Raising a lower bound with dressed operators: 6 electrons in 6 orbitals of the molecule BN=C with its B–N bond stretched to 1.85 Å

The molecule CH₄BN (SMILES BN=C), with its B–N bond stretched from 1.33 to 1.85 Å. Bond lengths in Å: B–H5 1.17. We keep 6 electrons in 6 atom-centred combinations of RHF/6-31G orbitals, and freeze the other 16. They are 1 = sp(B→H5), 2 = s(H5), 3 = sp(B→N), 4 = sp(N→B), 5 = p(N), 6 = p(B).

Let a_p and b_p remove an up and a down electron from orbital p, and E_pq = a_p†a_q + b_p†b_q. Then H = Σ h_pq E_pq + ½ Σ (pq|rs) (E_pq E_rs − δ_qr E_ps) is defined by these rounded integrals, with h_pq = h_qp and (pq|rs) = (qp|rs) = (rs|pq). Any others are set to zero. That can drop small repulsion integrals, apart from their mean field, which we add to h. With that and the rounding, this H is only a model of the active space. Energies are in millihartree.
h11 = −1987, h22 = −1755, h33 = −2137, h44 = −2986, h55 = −2457, h66 = −1873, h12 = −399, h13 = −160, h14 = 14, h23 = −8, h24 = −21, h34 = −264, h56 = −36
(11|11) = 641, (11|22) = 464, (11|33) = 493, (11|44) = 302, (11|55) = 247, (11|66) = 485, (22|22) = 861, (22|33) = 329, (22|44) = 222, (22|55) = 192, (22|66) = 337, (33|33) = 559, (33|44) = 412, (33|55) = 325, (33|66) = 452, (44|44) = 880, (44|55) = 657, (44|66) = 303, (55|55) = 655, (55|66) = 255, (66|66) = 475
(12|12) = 11, (13|13) = 55, (14|14) = 2, (16|16) = 63, (23|23) = 7, (26|26) = 3, (34|34) = 10, (35|35) = 5, (36|36) = 43, (45|45) = 93, (56|56) = 3
(11|12) = 13, (11|13) = 15, (11|14) = 4, (11|23) = −4, (11|24) = −2, (11|34) = −16, (11|56) = −12, (22|12) = 8, (22|13) = 7, (22|14) = 4, (22|23) = −35, (22|24) = −4, (22|34) = −11, (22|56) = −7, (33|12) = −9, (33|13) = 26, (33|14) = −2, (33|23) = 14, (33|34) = 2, (33|56) = −3, (44|12) = −7, (44|13) = 28, (44|14) = −18, (44|23) = 12, (44|24) = 3, (44|34) = −3, (44|56) = −6, (55|12) = −5, (55|13) = 21, (55|14) = −14, (55|23) = 9, (55|56) = −8, (66|12) = −2, (66|13) = 8, (66|14) = 2, (66|23) = 6, (66|34) = −8, (66|56) = −8
(12|13) = 2, (12|23) = −3, (13|14) = −7, (13|23) = −2, (13|34) = 4, (13|56) = 2, (15|16) = −4, (15|45) = −2, (16|26) = 3, (16|35) = 4, (16|36) = 24, (16|45) = 7, (26|36) = 2, (34|56) = 4, (35|36) = 6, (35|45) = 10, (36|45) = 15

E₀ is the lowest energy of this finite-basis H for 6 electrons with total spin 0. ⟨H⟩ is linear in the moments γ_pq = ⟨E_pq⟩ and Γ(pq|rs) = ⟨E_pq E_rs⟩ − δ_qr γ_ps, the spin-free one- and two-electron reduced density matrices (RDMs). As H is real, we can take the state to be real, with γ_pq = γ_qp and Γ(pq|rs) = Γ(rs|pq) = Γ(qp|sr). Minimizing ⟨H⟩ over all values of the moments that meet a chosen set of necessary conditions is a semidefinite program, and gives a lower bound (the variational 2-RDM method, or bootstrap).

Our operators are the excitations E_pq, the triplet excitations M_pq = √6 b_p†a_q, the singlet pairs S_pq = b_q a_p + b_p a_q, the triplet pairs T_pq = √6 a_q a_p, the hole pairs S† and T†, and c_p = √2 a_p and c†. The square roots only clear fractions. Averaging a state over all directions of its spin leaves γ and Γ unchanged, so we always do so, for trial states too. Then γ and Γ determine the averages of our operators' products, through ⟨a_p†a_q⟩ = γ_pq/2, ⟨a_p†b_r†b_s a_q⟩ = [2Γ(pq|rs) + Γ(ps|rq)]/6 and ⟨a_p†a_r†a_s a_q⟩ = [Γ(pq|rs) − Γ(ps|rq)]/6, and the same with a and b exchanged.

The N-representability conditions that we impose are:
- Sum rules, two for the number of electrons and one for the total spin: Σ γ_pp = 6, Σ_r Γ(pq|rr) = 5γ_pq and Σ_r Γ(pr|rq) = −γ_pq.
- The square O†O has ⟨O†O⟩ ≥ 0 for every real combination O of the operators in a chosen basis, so that their moment matrix ⟨A†B⟩ is positive semidefinite. It has a block for each type of operator, and the constant 1 counts as type E. Complete blocks give the P (S, T), Q (S†, T†) and G (E, M) conditions.

For a cubic operator O, the three-body terms cancel in the anticommutator {O†, O} = O†O + OO†, which we take as its square. So ⟨{O†, O}⟩ ≥ 0 is one more condition on the same moments (Erdahl). Cubic operators in the basis get blocks of their own, with entries ⟨{A†, B}⟩. The blocks Ec and Ma hold the products E_pq c_r (spin 1/2) and M_pq a_r (spin 3/2), and if complete they give the T2 condition. Sc and Ta hold S_pq c_r (spin 1/2) and T_pq a_r (spin 3/2), and give T1. Not all are independent, as S_pq c_r + S_qr c_p + S_rp c_q = 0.

This H is small enough to diagonalize, so we do that first. To make a trial state, we take the main kets of the exact lowest state, and optimize and round their amplitudes. This trial state, which we don't normalize, gives an upper bound. In its kets, pq creates the singlet pair a_p†b_q† + a_q†b_p†, and pp creates a_p†b_p†.
ψ = 500|12 44 55⟩ + 446|11 44 55⟩ + 397|22 44 55⟩ + 376|12 34 55⟩ + 320|11 34 55⟩ + 305|22 34 55⟩ + 291|12 44 56⟩ + 240|11 44 56⟩ + 233|22 44 56⟩ + 175|12 33 55⟩ + 148|22 33 55⟩ + 146|11 33 55⟩ + 146|12 34 56⟩ + 121|22 34 56⟩ + 116|11 34 56⟩ + 54|12 44 66⟩ + 46|22 44 66⟩ + 45|11 44 66⟩ + 43|12 33 56⟩ + 38|22 33 56⟩ + 35|11 33 56⟩ + 30|23 44 56⟩ − 30|44 55 66⟩ − 24|11 24 55⟩ − 23|34 55 66⟩ + 18|12 34 66⟩ + 18|16 25 44⟩ − 18|33 44 55⟩ + 16|22 34 66⟩ + 15|11 34 66⟩ − 14|12 33 44⟩ + 13|12 36 45⟩ − 13|22 33 44⟩ + 12|14 22 55⟩ + 12|22 36 45⟩ − 12|33 44 56⟩ − 11|11 33 44⟩ + 11|11 36 45⟩ − 11|24 33 55⟩ + 11|25 36 44⟩ + 10|23 44 55⟩ − 10|24 33 56⟩ − 10|33 55 66⟩ + 9|13 24 55⟩ + 8|16 25 34⟩ − 8|16 35 44⟩ + 8|24 55 66⟩ − 6|11 23 55⟩ − 6|12 55 66⟩ + 6|13 44 56⟩ − 5|11 24 56⟩ − 5|11 55 66⟩ − 5|13 44 55⟩ − 5|22 55 66⟩ + 5|23 44 66⟩ + 4|12 33 66⟩ − 4|14 33 56⟩ + 4|14 55 66⟩ + 4|22 33 66⟩ + 4|26 33 45⟩ + 3|11 33 66⟩ + 3|13 24 56⟩ + 3|16 33 45⟩ − 2|15 22 46⟩
Its energy is U ≈ −9469.561, and its correlation energy, counted from the determinant of its most occupied natural orbitals, is 46. The orbitals hold 1.02, 0.98, 0.53, 1.48, 1.69 and 0.31 electrons, each rounded separately. By the gap we mean U minus the lower bound, and by a gain or loss a rise or fall of the lower bound. We also use E₀ to judge our progress and decide when to stop.

We start with every linear and quadratic operator in the basis. The bound is then −9473.29.

The solver's cost grows with the size of the moment matrix, so here we add dressed operators: fixed combinations of up to 5 terms, each of which takes only one row. To find candidates, we take the matrix that each cubic block would have if it were complete, as 1 − θ times its value at the minimizer plus θ times its value in ψ. We search it for small submatrices with a negative eigenvalue, and round the lowest eigenvectors of the most promising. There are three ways to use each: imposing only its own square, adding it to the basis as one operator, so that it can mix with the others in its block, and adding each of its terms separately. Each way includes the one before. At each step we try each candidate as one operator, and keep the one that gains most. Afterwards we compare the three ways for the winner and a random sample of the others. Choices are made before rounding, and ties or very near ties are broken arbitrarily. Gains, losses and computed bounds follow from the rounded gaps, so a very small gain or loss shows as zero. Moments, matrix entries, weights and other diagnostics are each rounded from unrounded values, so they can disagree in the last digits, or show as zero when small. Numbers are computed in floating point unless they are called proved. Proved bounds are rounded outwards, and the windows between them come from the printed numbers, as do percentages. By the minimizer we mean the optimal moments, taken near their analytic centre if they aren't unique.

Step 1. The gap is 3.73. We try 14 candidates, and show 5.
The off-diagonal moments that lower the minimizer's energy most, relative to ψ, are Γ(16|61) = −0.186 (−0.167 in ψ; coefficient 63 in ⟨H⟩, counting every term with this moment), γ13 = 0.036 (0.033 in ψ; coefficient −320 in ⟨H⟩), Γ(16|63) = −0.030 (−0.016 in ψ; coefficient 48 in ⟨H⟩) and Γ(16|36) = −0.015 (−0.003 in ψ; coefficient 48 in ⟨H⟩).
The minimizer has γ66 = 0.319 (0.307 in ψ). For A = T12a6 and B = T12a5,
⟨{A†, A}⟩ = 6 − 3γ11 − 3γ22 − 3γ66 + Γ(11|22) + Γ(11|66) − Γ(12|21) − Γ(16|61) + Γ(22|66) − Γ(26|62) = −0.0040
⟨{A†, B}⟩ = −3γ56 + Γ(11|56) − Γ(15|61) + Γ(22|56) − Γ(25|62) = 0.003, ⟨{B†, B}⟩ = 6 − 3γ11 − 3γ22 − 3γ55 + Γ(11|22) + Γ(11|55) − Γ(12|21) − Γ(15|51) + Γ(22|55) − Γ(25|52) = 0.007
So O = A − 0.3B has ⟨{O†, O}⟩ = −0.0052, against 0.0042 in ψ.
θ | O | ⟨{O†, O}⟩ | in ψ | gain from its square | as one operator | as separate terms
0 | M51a2 + 0.4 M62a3 + 0.3 M52a4 − 0.1 M62a4 + 0.04 M21a6 | −0.011 | 0.010 | 0.10 | 0.10 | 0.14
0.7 | M11a2 + 0.3 M25a6 − 0.2 M23a4 − 0.06 M52a5 − 0.02 M42a4 | −0.0058 | 0.0023 | 0.44 | 0.44 | 0.45
0.7 | S16c2 − 0.93 S26c1 − 0.3 S35c1 + 0.27 S36c2 + 0.22 S35c2 | −0.028 | 0.0085 | 0.19 | 0.19 | 0.25
0 | T12a6 − 0.3 T12a5 | −0.0052 | 0.0042 | 0.10 | 0.10 | 0.11
0.7 | T12a3 − 0.7 T23a4 + 0.5 T15a6 + 0.4 T13a4 − 0.3 T35a6 | −0.014 | 0.0027 | 0.10 | 0.10 | 0.12
We keep M11a2 + 0.3 M25a6 − 0.2 M23a4 − 0.06 M52a5 − 0.02 M42a4.

The dual solution is a certificate: it writes ⟨H⟩ as the bound plus nonnegative terms, such as weighted squares. A term's slack is its value in ψ, so the slacks add up to the gap and show where the bound, or ψ, falls short. In a tight certificate, an operator's square can therefore have a large weight only if the operator nearly annihilates ψ. A certificate's split into squares isn't unique, so squares that we quote in different places can come from different splits.

Step 2. The gap is 3.29. We try 10 candidates, and show 5.
Terms with most slack, taking at most one from each block: the square of E11 + 0.7 E22 + 0.58 E66 − 1.92 + … with weight 245 has 0.6; the square of M11a2 + 0.3 M25a6 − 0.2 M23a4 − 0.06 M52a5 + … with weight 130 has 0.30; the square of S11 − 0.85 S22 − 0.17 S12 + 0.14 S13 + … with weight 63 has 0.22.
The minimizer has Γ(44|55) = 2.423 (2.442 in ψ) and γ66 = 0.319 (0.307 in ψ). For A = T34a5, B = T34a6, C = T23a5 and D = T24a6,
⟨{A†, A}⟩ = 6 − 3γ33 − 3γ44 − 3γ55 + Γ(33|44) + Γ(33|55) − Γ(34|43) − Γ(35|53) + Γ(44|55) − Γ(45|54) = −0.0034
⟨{A†, B}⟩ = −3γ56 + Γ(33|56) − Γ(35|63) + Γ(44|56) − Γ(45|64) = −0.0027, ⟨{B†, B}⟩ = 6 − 3γ33 − 3γ44 − 3γ66 + Γ(33|44) + Γ(33|66) − Γ(34|43) − Γ(36|63) + Γ(44|66) − Γ(46|64) = 0.009
⟨{A†, C}⟩ = 3γ24 + Γ(23|34) − Γ(24|33) − Γ(24|55) + Γ(25|54) = 0.005, ⟨{B†, C}⟩ = −Γ(24|56) + Γ(26|54) = 0.097, ⟨{C†, C}⟩ = 6 − 3γ22 − 3γ33 − 3γ55 + Γ(22|33) + Γ(22|55) − Γ(23|32) − Γ(25|52) + Γ(33|55) − Γ(35|53) = 1.07
⟨{A†, D}⟩ = Γ(23|65) − Γ(25|63) = −0.005, ⟨{B†, D}⟩ = −3γ23 + Γ(23|44) + Γ(23|66) − Γ(24|43) − Γ(26|63) = 0.081, ⟨{C†, D}⟩ = Γ(34|56) − Γ(36|54) = 1.02, ⟨{D†, D}⟩ = 6 − 3γ22 − 3γ44 − 3γ66 + Γ(22|44) + Γ(22|66) − Γ(24|42) − Γ(26|62) + Γ(44|66) − Γ(46|64) = 1.07
So O = A + 0.7B − 0.2C + 0.1D has ⟨{O†, O}⟩ = −0.0089, against 0.0082 in ψ.
θ | O | ⟨{O†, O}⟩ | in ψ | gain from its square | as one operator | as separate terms
0 | M51a2 + 0.4 M62a3 + 0.36 M52a4 − 0.1 M62a4 − 0.03 M12a6 | −0.0092 | 0.0087 | 0.04 | 0.04 | 0.05
0 | S16c2 − 0.9 S26c1 − 0.4 S35c1 + 0.4 S36c2 + 0.3 S35c2 | −0.024 | 0.015 | 0.09 | 0.09 | 0.10
0 | T34a5 + 0.7 T34a6 − 0.2 T23a5 + 0.1 T24a6 | −0.0089 | 0.0082 | 0.08 | 0.08 | 0.14
0 | T12a3 + 0.8 T15a6 − 0.6 T23a4 | −0.013 | 0.0034 | 0.05 | 0.05 | 0.05
0 | T12a6 − 0.4 T12a5 + 0.04 T13a6 | −0.0072 | 0.0040 | 0.14 | 0.14 | 0.14
We keep T12a6 − 0.4 T12a5 + 0.04 T13a6.

Step 3. The gap is 3.15. We try 12 candidates, and show 4.
Slack in each block or other part of the certificate, leaving out any that rounds to zero: E 1.58, M 0.30, S 0.32, S† 0.29, T 0.07, T† 0.15, Ma 0.28, Ta 0.16.
The minimizer has Γ(56|65) = 0.299 (0.291 in ψ; coefficient 3 in ⟨H⟩) and Γ(55|66) = 0.311 (0.299 in ψ). For A = M65a6, B = M44a6, C = M21a6 and D = M34a5,
⟨{A†, A}⟩ = 3γ66 − Γ(55|66) − 2Γ(56|65) − 3Γ(66|66) = 0.0020
⟨{A†, B}⟩ = −Γ(44|56) − 2Γ(45|64) = −0.046, ⟨{B†, B}⟩ = 3γ44 − 3Γ(44|44) − Γ(44|66) − 2Γ(46|64) = 1.28
⟨{A†, C}⟩ = −Γ(12|65) − 2Γ(15|62) = 0.043, ⟨{B†, C}⟩ = −Γ(12|44) − 2Γ(14|42) = 0.00, ⟨{C†, C}⟩ = 3γ22 − 2Γ(11|22) + Γ(11|66) − Γ(12|21) − Γ(16|61) − 2Γ(22|66) − Γ(26|62) = 1.16
⟨{A†, D}⟩ = Γ(34|66) + 2Γ(36|64) = −0.030, ⟨{B†, D}⟩ = −2Γ(34|65) − Γ(35|64) = −0.63, ⟨{C†, D}⟩ = 0, ⟨{D†, D}⟩ = 3γ33 − 2Γ(33|44) − 2Γ(33|55) − Γ(34|43) − Γ(35|53) + Γ(44|55) − Γ(45|54) = 2.47
So O = A + 0.05B − 0.04C + 0.02D has ⟨{O†, O}⟩ = −0.0025, against 0.0037 in ψ.
θ | O | ⟨{O†, O}⟩ | in ψ | gain from its square | as one operator | as separate terms
0 | M65a6 + 0.2 M44a6 + 0.1 M43a6 + 0.06 M34a5 − 0.03 M21a6 | −0.0039 | 0.0032 | 0.01 | 0.01 | 0.01
0 | M65a6 + 0.05 M44a6 − 0.04 M21a6 + 0.02 M34a5 | −0.0025 | 0.0037 | 0.00 | 0.00 | 0.00
0 | M21a2 + 0.8 M31a2 + 0.6 M41a2 − 0.1 M41a4 − 0.05 M12a3 | −0.0077 | 0.015 | 0.03 | 0.06 | 0.09
0.7 | S16c2 − 0.94 S26c1 − 0.3 S35c1 + 0.29 S36c2 + 0.23 S35c2 | −0.024 | 0.0087 | 0.12 | 0.12 | 0.14
We keep S16c2 − 0.94 S26c1 − 0.3 S35c1 + 0.29 S36c2 + 0.23 S35c2. To see why S35c1 and S36c2 go together, note that (S35c1)†|12 44 56⟩ = (S36c2)†|11 44 55⟩. These kets have amplitudes 291 and 446 in ψ, so they cancel in the adjoint of S35c1 − 0.65 S36c2. Its square averages to 0.42 in ψ, against 0.76 for S35c1 alone.

Step 4. The gap is 3.03. We try 10 candidates, and show 4.
θ | O | ⟨{O†, O}⟩ | in ψ | gain from its square | as one operator | as separate terms
0 | M11a2 + 0.3 M35a6 − 0.07 M52a5 + 0.03 M32a3 + 0.02 M11a3 | −0.00059 | 0.0039 | 0.01 | 0.04 | 0.07
0 | S22c1 + 0.6 S13c2 − 0.6 S23c1 − 0.21 S66c2 − 0.2 S66c1 | −0.010 | 0.0095 | 0.06 | 0.06 | 0.09
0.7 | T12a3 + 0.9 T15a6 − 0.6 T23a4 − 0.5 T35a6 | −0.0091 | 0.0025 | 0.03 | 0.03 | 0.03
0 | T12a6 + 0.7 T12a5 − 0.6 T23a5 + 0.5 T24a6 + 0.2 T24a5 | −0.010 | 0.0064 | 0.05 | 0.05 | 0.08
We keep S22c1 + 0.6 S13c2 − 0.6 S23c1 − 0.21 S66c2 − 0.2 S66c1. Note that (S13c2)†|12 44 55⟩ = (S23c1)†|12 44 55⟩. So this ket of ψ is annihilated by the adjoint of S13c2 − S23c1. Its square averages to 0.021 in ψ, against 0.57 for S13c2 alone.

Step 5. The gap is 2.971. We try 9 candidates, and show 5.
The minimizer has γ66 = 0.319 (0.307 in ψ) and Γ(26|35) = 0.013 (0.003 in ψ; coefficient 0 in ⟨H⟩). For A = T12a3, B = T15a6 and C = T23a4,
⟨{A†, A}⟩ = 6 − 3γ11 − 3γ22 − 3γ33 + Γ(11|22) + Γ(11|33) − Γ(12|21) − Γ(13|31) + Γ(22|33) − Γ(23|32) = 0.005
⟨{A†, B}⟩ = Γ(25|36) − Γ(26|35) = −0.0072, ⟨{B†, B}⟩ = 6 − 3γ11 − 3γ55 − 3γ66 + Γ(11|55) + Γ(11|66) − Γ(15|51) − Γ(16|61) + Γ(55|66) − Γ(56|65) = 0.004
⟨{A†, C}⟩ = −3γ14 − Γ(12|24) − Γ(13|34) + Γ(14|22) + Γ(14|33) = 0.0046, ⟨{B†, C}⟩ = 0, ⟨{C†, C}⟩ = 6 − 3γ22 − 3γ33 − 3γ44 + Γ(22|33) + Γ(22|44) − Γ(23|32) − Γ(24|42) + Γ(33|44) − Γ(34|43) = 0.004
So O = A + 0.9B − 0.6C has ⟨{O†, O}⟩ = −0.0088, against 0.0035 in ψ.
θ | O | ⟨{O†, O}⟩ | in ψ | gain from its square | as one operator | as separate terms
0 | M51a2 − 0.87 M12a6 − 0.6 M21a6 + 0.34 M11a5 + 0.28 M21a5 | −0.0045 | 0.012 | 0.006 | 0.006 | 0.008
0 | T12a3 + 0.9 T15a6 − 0.6 T23a4 | −0.0088 | 0.0035 | 0.027 | 0.027 | 0.027
0 | T12a6 + 0.6 T12a5 − 0.6 T23a5 + 0.5 T24a6 + 0.2 T24a5 | −0.010 | 0.0065 | 0.058 | 0.059 | 0.106
0.7 | T12a3 + T15a6 − 0.5 T23a4 − 0.4 T35a6 | −0.0091 | 0.0027 | 0.029 | 0.029 | 0.031
0 | T34a5 + 0.6 T14a6 − 0.6 T34a6 − 0.5 T13a5 + 0.2 T13a6 | −0.010 | 0.0065 | 0.058 | 0.063 | 0.116
We keep T34a5 + 0.6 T14a6 − 0.6 T34a6 − 0.5 T13a5 + 0.2 T13a6. Note that T13a5|12 34 55⟩ = T14a6|12 44 56⟩. These kets have amplitudes 376 and 291 in ψ, so they cancel in T13a5 − 1.3 T14a6. Its square averages to 0.26 in ψ, against 1.1 for T13a5 alone.

Step 6. The gap is 2.908. We try 8 candidates, and show 6.
The minimizer has γ66 = 0.319 (0.307 in ψ) and Γ(44|55) = 2.424 (2.442 in ψ). For A = T23a4 and B = T45a6,
⟨{A†, A}⟩ = 6 − 3γ22 − 3γ33 − 3γ44 + Γ(22|33) + Γ(22|44) − Γ(23|32) − Γ(24|42) + Γ(33|44) − Γ(34|43) = 0.0039
⟨{A†, B}⟩ = Γ(25|36) − Γ(26|35) = −0.0066, ⟨{B†, B}⟩ = 6 − 3γ44 − 3γ55 − 3γ66 + Γ(44|55) + Γ(44|66) − Γ(45|54) − Γ(46|64) + Γ(55|66) − Γ(56|65) = 0.0036
So O = A + B has ⟨{O†, O}⟩ = −0.0057, against 0.0035 in ψ.
θ | O | ⟨{O†, O}⟩ | in ψ | gain from its square | as one operator | as separate terms
0 | S66c5 + 0.3 S13c5 − 0.2 S14c6 − 0.2 S16c2 + 0.1 S11c6 | −0.0069 | 0.013 | 0.019 | 0.077 | 0.123
0 | S66c5 − 0.2 S16c2 + 0.1 S11c6 + 0.06 S24c5 | −0.0031 | 0.0076 | 0.004 | 0.058 | 0.092
0 | T45a6 + 0.8 T23a4 + 0.6 T15a6 | −0.0094 | 0.0034 | 0.037 | 0.037 | 0.038
0.7 | T15a6 + 0.8 T12a3 − 0.5 T35a6 + 0.5 T45a6 | −0.0094 | 0.0019 | 0.039 | 0.039 | 0.043
0 | T23a4 + 0.8 T45a6 − 0.6 T12a3 | −0.0094 | 0.0034 | 0.037 | 0.037 | 0.038
0 | T23a4 + T45a6 | −0.0057 | 0.0035 | 0.014 | 0.014 | 0.014
We keep S66c5 + 0.3 S13c5 − 0.2 S14c6 − 0.2 S16c2 + 0.1 S11c6. Note that (S13c5)†|12 44 56⟩ = (S14c6)†|12 34 55⟩. These kets have amplitudes 291 and 376 in ψ, so they cancel in the adjoint of S13c5 − 0.77 S14c6. Its square averages to 0.10 in ψ, against 0.71 for S13c5 alone.

Step 7. The gap is 2.831. We try 8 candidates, and show 5.
The minimizer has γ66 = 0.318 (0.307 in ψ) and Γ(26|35) = 0.012 (0.003 in ψ; coefficient 0 in ⟨H⟩). For A = T12a3, B = T15a6, C = T23a4 and D = T35a6,
⟨{A†, A}⟩ = 6 − 3γ11 − 3γ22 − 3γ33 + Γ(11|22) + Γ(11|33) − Γ(12|21) − Γ(13|31) + Γ(22|33) − Γ(23|32) = 0.0046
⟨{A†, B}⟩ = Γ(25|36) − Γ(26|35) = −0.0076, ⟨{B†, B}⟩ = 6 − 3γ11 − 3γ55 − 3γ66 + Γ(11|55) + Γ(11|66) − Γ(15|51) − Γ(16|61) + Γ(55|66) − Γ(56|65) = 0.005
⟨{A†, C}⟩ = −3γ14 − Γ(12|24) − Γ(13|34) + Γ(14|22) + Γ(14|33) = 0.0050, ⟨{B†, C}⟩ = 0, ⟨{C†, C}⟩ = 6 − 3γ22 − 3γ33 − 3γ44 + Γ(22|33) + Γ(22|44) − Γ(23|32) − Γ(24|42) + Γ(33|44) − Γ(34|43) = 0.005
⟨{A†, D}⟩ = Γ(15|26) − Γ(16|25) = 0.004, ⟨{B†, D}⟩ = −3γ13 + Γ(13|55) + Γ(13|66) − Γ(15|53) − Γ(16|63) = 0.001, ⟨{C†, D}⟩ = −Γ(25|46) + Γ(26|45) = 0.002, ⟨{D†, D}⟩ = 6 − 3γ33 − 3γ55 − 3γ66 + Γ(33|55) + Γ(33|66) − Γ(35|53) − Γ(36|63) + Γ(55|66) − Γ(56|65) = 0.007
So O = A + 0.8B − 0.5C − 0.3D has ⟨{O†, O}⟩ = −0.010, against 0.0025 in ψ.
θ | O | ⟨{O†, O}⟩ | in ψ | gain from its square | as one operator | as separate terms
0 | M12a6 − 0.9 M51a2 + 0.8 M21a6 − 0.33 M11a5 − 0.28 M21a5 | −0.0034 | 0.013 | 0.003 | 0.003 | 0.005
0 | S13c4 − 0.9 S14c3 − 0.7 S56c3 + 0.6 S66c4 + 0.2 S55c3 | −0.013 | 0.017 | 0.019 | 0.043 | 0.054
0 | T12a3 + 0.8 T15a6 − 0.5 T23a4 − 0.3 T35a6 | −0.010 | 0.0025 | 0.051 | 0.051 | 0.052
0.7 | T15a6 + 0.9 T12a3 − 0.5 T35a6 + 0.4 T45a6 | −0.010 | 0.0021 | 0.046 | 0.046 | 0.048
0 | T45a6 + 0.8 T23a4 + 0.5 T15a6 | −0.0083 | 0.0033 | 0.036 | 0.036 | 0.037
We keep T12a3 + 0.8 T15a6 − 0.5 T23a4 − 0.3 T35a6.

Step 8. The gap is 2.780. We try 8 candidates, and show 5.
Off the diagonal, the energy is lowered most by γ13 = 0.039 (0.033 in ψ; coefficient −320 in ⟨H⟩), Γ(16|61) = −0.183 (−0.167 in ψ; coefficient 63 in ⟨H⟩) and Γ(13|31) = −0.282 (−0.273 in ψ; coefficient 55 in ⟨H⟩).
The minimizer has Γ(15|51) = −0.834 (−0.852 in ψ; coefficient 0 in ⟨H⟩) and Γ(22|55) = 1.634 (1.648 in ψ). For A = T12a5, B = T13a5, C = T14a6 and D = T24a5,
⟨{A†, A}⟩ = 6 − 3γ11 − 3γ22 − 3γ55 + Γ(11|22) + Γ(11|55) − Γ(12|21) − Γ(15|51) + Γ(22|55) − Γ(25|52) = 0.0044
⟨{A†, B}⟩ = −3γ23 + Γ(11|23) − Γ(12|31) + Γ(23|55) − Γ(25|53) = −0.0752, ⟨{B†, B}⟩ = 6 − 3γ11 − 3γ33 − 3γ55 + Γ(11|33) + Γ(11|55) − Γ(13|31) − Γ(15|51) + Γ(33|55) − Γ(35|53) = 1.075
⟨{A†, C}⟩ = Γ(24|56) − Γ(26|54) = −0.0840, ⟨{B†, C}⟩ = Γ(34|56) − Γ(36|54) = 1.019, ⟨{C†, C}⟩ = 6 − 3γ11 − 3γ44 − 3γ66 + Γ(11|44) + Γ(11|66) − Γ(14|41) − Γ(16|61) + Γ(44|66) − Γ(46|64) = 1.075
⟨{A†, D}⟩ = 3γ14 + Γ(12|24) − Γ(14|22) − Γ(14|55) + Γ(15|54) = −0.077, ⟨{B†, D}⟩ = Γ(12|34) − Γ(14|32) = 1.247, ⟨{C†, D}⟩ = Γ(12|65) − Γ(15|62) = 0.999, ⟨{D†, D}⟩ = 6 − 3γ22 − 3γ44 − 3γ55 + Γ(22|44) + Γ(22|55) − Γ(24|42) − Γ(25|52) + Γ(44|55) − Γ(45|54) = 1.89
So O = A − 0.2B + 0.2C + 0.06D has ⟨{O†, O}⟩ = −0.0030, against 0.0026 in ψ.
θ | O | ⟨{O†, O}⟩ | in ψ | gain from its square | as one operator | as separate terms
0 | S13c4 − 0.9 S14c3 − 0.6 S56c3 + 0.5 S66c4 + 0.15 S55c3 | −0.011 | 0.012 | 0.014 | 0.037 | 0.042
0 | T12a5 − 0.2 T13a5 + 0.2 T14a6 + 0.06 T24a5 | −0.0030 | 0.0026 | 0.021 | 0.035 | 0.074
0 | T12a5 + 0.08 T14a6 | −0.0021 | 0.0023 | 0.015 | 0.022 | 0.034
0.7 | T12a5 − 0.9 T34a6 + 0.4 T34a5 + 0.15 T23a6 + 0.14 T13a6 | −0.0037 | 0.0011 | 0.010 | 0.030 | 0.102
0 | T34a6 − 0.2 T23a5 + 0.2 T24a6 − 0.06 T13a6 | −0.0030 | 0.0026 | 0.021 | 0.036 | 0.102
We keep S13c4 − 0.9 S14c3 − 0.6 S56c3 + 0.5 S66c4 + 0.15 S55c3. Note that (S56c3)†|12 44 56⟩ = (S66c4)†|12 34 55⟩ and (S56c3)†|16 25 44⟩ = −0.5 (S66c4)†|12 34 55⟩. In ψ, |12 44 56⟩, |16 25 44⟩ and |12 34 55⟩ have amplitudes 291, 18 and 376, so they cancel in the adjoint of S56c3 − 0.75 S66c4. Its square averages to 0.11 in ψ, against 1.2 for S56c3 alone.

Step 9. The gap is 2.743. We try 9 candidates, and show 4.
The minimizer has γ66 = 0.317 (0.307 in ψ). For A = T34a6 and B = T23a5,
⟨{A†, A}⟩ = 6 − 3γ33 − 3γ44 − 3γ66 + Γ(33|44) + Γ(33|66) − Γ(34|43) − Γ(36|63) + Γ(44|66) − Γ(46|64) = 0.0050
⟨{A†, B}⟩ = −Γ(24|56) + Γ(26|54) = 0.085, ⟨{B†, B}⟩ = 6 − 3γ22 − 3γ33 − 3γ55 + Γ(22|33) + Γ(22|55) − Γ(23|32) − Γ(25|52) + Γ(33|55) − Γ(35|53) = 1.08
So O = A − 0.08B has ⟨{O†, O}⟩ = −0.0017, against 0.0023 in ψ.
θ | O | ⟨{O†, O}⟩ | in ψ | gain from its square | as one operator | as separate terms
0 | S22c1 − 0.8 S11c2 + 0.1 S24c1 − 0.08 S66c2 − 0.06 S33c2 | −0.0085 | 0.0050 | 0.187 | 0.250 | 0.300
0 | S22c1 − 0.6 S11c2 − 0.06 S66c2 − 0.05 S33c2 | −0.0036 | 0.0046 | 0.041 | 0.104 | 0.130
0 | T34a6 − 0.08 T23a5 | −0.0017 | 0.0023 | 0.009 | 0.020 | 0.048
0 | T12a5 − 0.4 T12a6 − 0.25 T13a5 + 0.25 T14a6 + 0.07 T24a5 | −0.0032 | 0.0037 | 0.022 | 0.034 | 0.099
We keep S22c1 − 0.8 S11c2 + 0.1 S24c1 − 0.08 S66c2 − 0.06 S33c2.

Step 10. The gap is 2.493. We try 6 candidates, and show 5.
The minimizer has γ66 = 0.315 (0.307 in ψ). For A = T12a6, B = T23a5, C = T24a6 and D = T13a5,
⟨{A†, A}⟩ = 6 − 3γ11 − 3γ22 − 3γ66 + Γ(11|22) + Γ(11|66) − Γ(12|21) − Γ(16|61) + Γ(22|66) − Γ(26|62) = 0.0001
⟨{A†, B}⟩ = −Γ(13|65) + Γ(15|63) = −0.0062, ⟨{B†, B}⟩ = 6 − 3γ22 − 3γ33 − 3γ55 + Γ(22|33) + Γ(22|55) − Γ(23|32) − Γ(25|52) + Γ(33|55) − Γ(35|53) = 1.076
⟨{A†, C}⟩ = 3γ14 + Γ(12|24) − Γ(14|22) − Γ(14|66) + Γ(16|64) = −0.0126, ⟨{B†, C}⟩ = Γ(34|56) − Γ(36|54) = 1.0169, ⟨{C†, C}⟩ = 6 − 3γ22 − 3γ44 − 3γ66 + Γ(22|44) + Γ(22|66) − Γ(24|42) − Γ(26|62) + Γ(44|66) − Γ(46|64) = 1.074
⟨{A†, D}⟩ = Γ(23|65) − Γ(25|63) = −0.0037, ⟨{B†, D}⟩ = −3γ12 + Γ(12|33) + Γ(12|55) − Γ(13|32) − Γ(15|52) = 0.316, ⟨{C†, D}⟩ = 0, ⟨{D†, D}⟩ = 6 − 3γ11 − 3γ33 − 3γ55 + Γ(11|33) + Γ(11|55) − Γ(13|31) − Γ(15|51) + Γ(33|55) − Γ(35|53) = 1.07
So O = A − 0.3B + 0.3C + 0.1D has ⟨{O†, O}⟩ = −0.0023, against 0.0026 in ψ.
θ | O | ⟨{O†, O}⟩ | in ψ | gain from its square | as one operator | as separate terms
0 | M21a2 + 0.5 M41a2 + 0.12 M21a4 − 0.12 M22a3 − 0.07 M51a5 | −0.0029 | 0.0064 | 0.016 | 0.040 | 0.071
0 | M11a2 + 0.7 M21a2 + 0.36 M52a6 + 0.28 M51a6 − 0.2 M51a5 | −0.0037 | 0.010 | 0.013 | 0.061 | 0.094
0 | T12a6 − 0.3 T23a5 + 0.3 T24a6 + 0.1 T13a5 | −0.0023 | 0.0026 | 0.024 | 0.033 | 0.065
0.7 | T34a6 + 0.8 T12a5 + 0.4 T12a6 − 0.145 T14a5 + 0.13 T24a5 | −0.0028 | 0.0011 | 0.010 | 0.011 | 0.080
0 | T12a6 + 0.14 T13a5 − 0.08 T23a6 − 0.07 T14a5 | −0.0018 | 0.0019 | 0.028 | 0.057 | 0.100
We keep M11a2 + 0.7 M21a2 + 0.36 M52a6 + 0.28 M51a6 − 0.2 M51a5.

Step 11. The gap is 2.432. We try 7 candidates, and show 5.
Terms with most slack: the square of E33 + 0.97 E11 + 0.93 E66 − 2.57 + … with weight 133 has 0.34; the square of S22c1 − S11c2 + 0.44 S13c4 − 0.39 S14c3 + … with weight 24 has 0.27.
The minimizer has γ66 = 0.317 (0.307 in ψ). For A = T12a6, B = T13a5, C = T23a6 and D = T14a5,
⟨{A†, A}⟩ = 6 − 3γ11 − 3γ22 − 3γ66 + Γ(11|22) + Γ(11|66) − Γ(12|21) − Γ(16|61) + Γ(22|66) − Γ(26|62) = 0.0006
⟨{A†, B}⟩ = Γ(23|65) − Γ(25|63) = 0.0006, ⟨{B†, B}⟩ = 6 − 3γ11 − 3γ33 − 3γ55 + Γ(11|33) + Γ(11|55) − Γ(13|31) − Γ(15|51) + Γ(33|55) − Γ(35|53) = 1.077
⟨{A†, C}⟩ = 3γ13 + Γ(12|23) − Γ(13|22) − Γ(13|66) + Γ(16|63) = 0.0301, ⟨{B†, C}⟩ = Γ(12|56) − Γ(16|52) = 1.009, ⟨{C†, C}⟩ = 6 − 3γ22 − 3γ33 − 3γ66 + Γ(22|33) + Γ(22|66) − Γ(23|32) − Γ(26|62) + Γ(33|66) − Γ(36|63) = 1.93
⟨{A†, D}⟩ = Γ(24|65) − Γ(25|64) = −0.004, ⟨{B†, D}⟩ = −3γ34 + Γ(11|34) − Γ(13|41) + Γ(34|55) − Γ(35|54) = 0.945, ⟨{C†, D}⟩ = 0, ⟨{D†, D}⟩ = 6 − 3γ11 − 3γ44 − 3γ55 + Γ(11|44) + Γ(11|55) − Γ(14|41) − Γ(15|51) + Γ(44|55) − Γ(45|54) = 1.93
So O = A + 0.15B − 0.1C − 0.07D has ⟨{O†, O}⟩ = −0.0018, against 0.0019 in ψ.
θ | O | ⟨{O†, O}⟩ | in ψ | gain from its square | as one operator | as separate terms
0 | S24c3 − 0.9 S23c4 + 0.77 S22c4 − 0.64 S11c4 | −0.0090 | 0.0080 | 0.019 | 0.040 | 0.089
0 | S22c6 − 0.9 S11c6 + 0.48 S25c1 + 0.21 S11c5 − 0.06 S13c6 | −0.0039 | 0.011 | 0.011 | 0.035 | 0.098
0 | T12a6 + 0.4 T34a6 + 0.15 T13a5 − 0.1 T14a5 − 0.1 T23a6 | −0.0021 | 0.0028 | 0.021 | 0.074 | 0.106
0 | T34a6 − 0.05 T14a5 − 0.02 T13a6 | −0.0011 | 0.0022 | 0.004 | 0.009 | 0.058
0 | T12a6 + 0.15 T13a5 − 0.1 T23a6 − 0.07 T14a5 | −0.0018 | 0.0019 | 0.033 | 0.069 | 0.100
We keep T12a6 + 0.4 T34a6 + 0.15 T13a5 − 0.1 T14a5 − 0.1 T23a6.

Step 12. The gap is 2.358. We try 10 candidates, and show 4.
Slack by part: E 0.83, M 0.21, S 0.16, S† 0.15, T 0.03, T† 0.11, Ma 0.14, Sc 0.53, Ta 0.20.
θ | O | ⟨{O†, O}⟩ | in ψ | gain from its square | as one operator | as separate terms
0 | M21a2 + 0.5 M41a2 + 0.08 M21a3 − 0.06 M51a5 − 0.04 M41a4 | −0.0029 | 0.0054 | 0.017 | 0.047 | 0.063
0 | S11c5 − S22c5 + 0.8 S25c1 − 0.6 S15c2 − 0.2 S24c6 | −0.011 | 0.018 | 0.003 | 0.026 | 0.054
0 | T13a4 + 0.8 T12a3 − 0.6 T23a4 − 0.4 T12a4 + 0.4 T45a6 | −0.0078 | 0.0036 | 0.015 | 0.015 | 0.023
0 | T13a4 − 0.9 T23a4 + 0.8 T12a3 | −0.0064 | 0.0029 | 0.006 | 0.009 | 0.009
We keep M21a2 + 0.5 M41a2 + 0.08 M21a3 − 0.06 M51a5 − 0.04 M41a4.

With 12 dressed operators, the bound is −9471.872 and the gap is 2.311. We stop here to keep the program small. The operators' squares alone would leave a gap of 2.598, and their separate terms (47 operators) would leave 1.981.
For comparison, a greedy search with up to 12 plain operators, which also adds many operators at once and prunes them, picks these, with the gap after each: M11a2 and M62a6 → 3.52; M32a3 → 3.41; T12a6 → 3.34; M11a3 → 3.26; M25a6 → 3.20; M23a4 → 3.15. It takes two more steps, to a gap of 3.02 with 10 operators added in all, but we undo them because they gain less per operator than this search's threshold for a last step, about 1.4% of the gap. For the dressed operators the threshold was 0.5%, so the comparison isn't on equal terms.

Completing every cubic block would leave a gap of 0.170.

The sum-of-squares certificate for the conditions that we chose, rounded to rational numbers and verified in exact arithmetic, proves E₀ ≥ −9471.873. These are some of its main squares:
weight | operator | slack
240 | E11 + 0.58 E33 + 0.53 E66 − 1.62 + … | 0.20
153 | E22 + 0.55 E66 + 0.54 E33 − 1.49 + … | 0.17
82 | S22 − 0.73 S12 − 0.1 S11 + 0.06 S66 + … | 0.07
79 | E43 − 0.6 E44 + 0.58 E33 − 0.39 E56 + … | 0.12
49 | M21 + 0.68 M11 − 0.63 M22 − 0.54 M12 + … | 0.09
34 | S11 − 0.84 S12 + 0.33 S33 + 0.26 S66 + … | 0.04
The operator S22 − S12 takes an electron from the antibonding combination of s(H5) and sp(B→H5), φ2 − φ1 (where φ_p is orbital p), which holds only 0.017 electrons. So its square averages to only 0.039 in ψ, against 0.78 for S22 alone.

With the trial state, we have proved −9471.873 ≤ E₀ ≤ −9469.561, a window of 2.312, or 5.0% of ψ's correlation energy. Our earlier diagonalization gave E₀ ≈ −9469.680, so the lower bound is off by 2.193 and the upper by 0.119.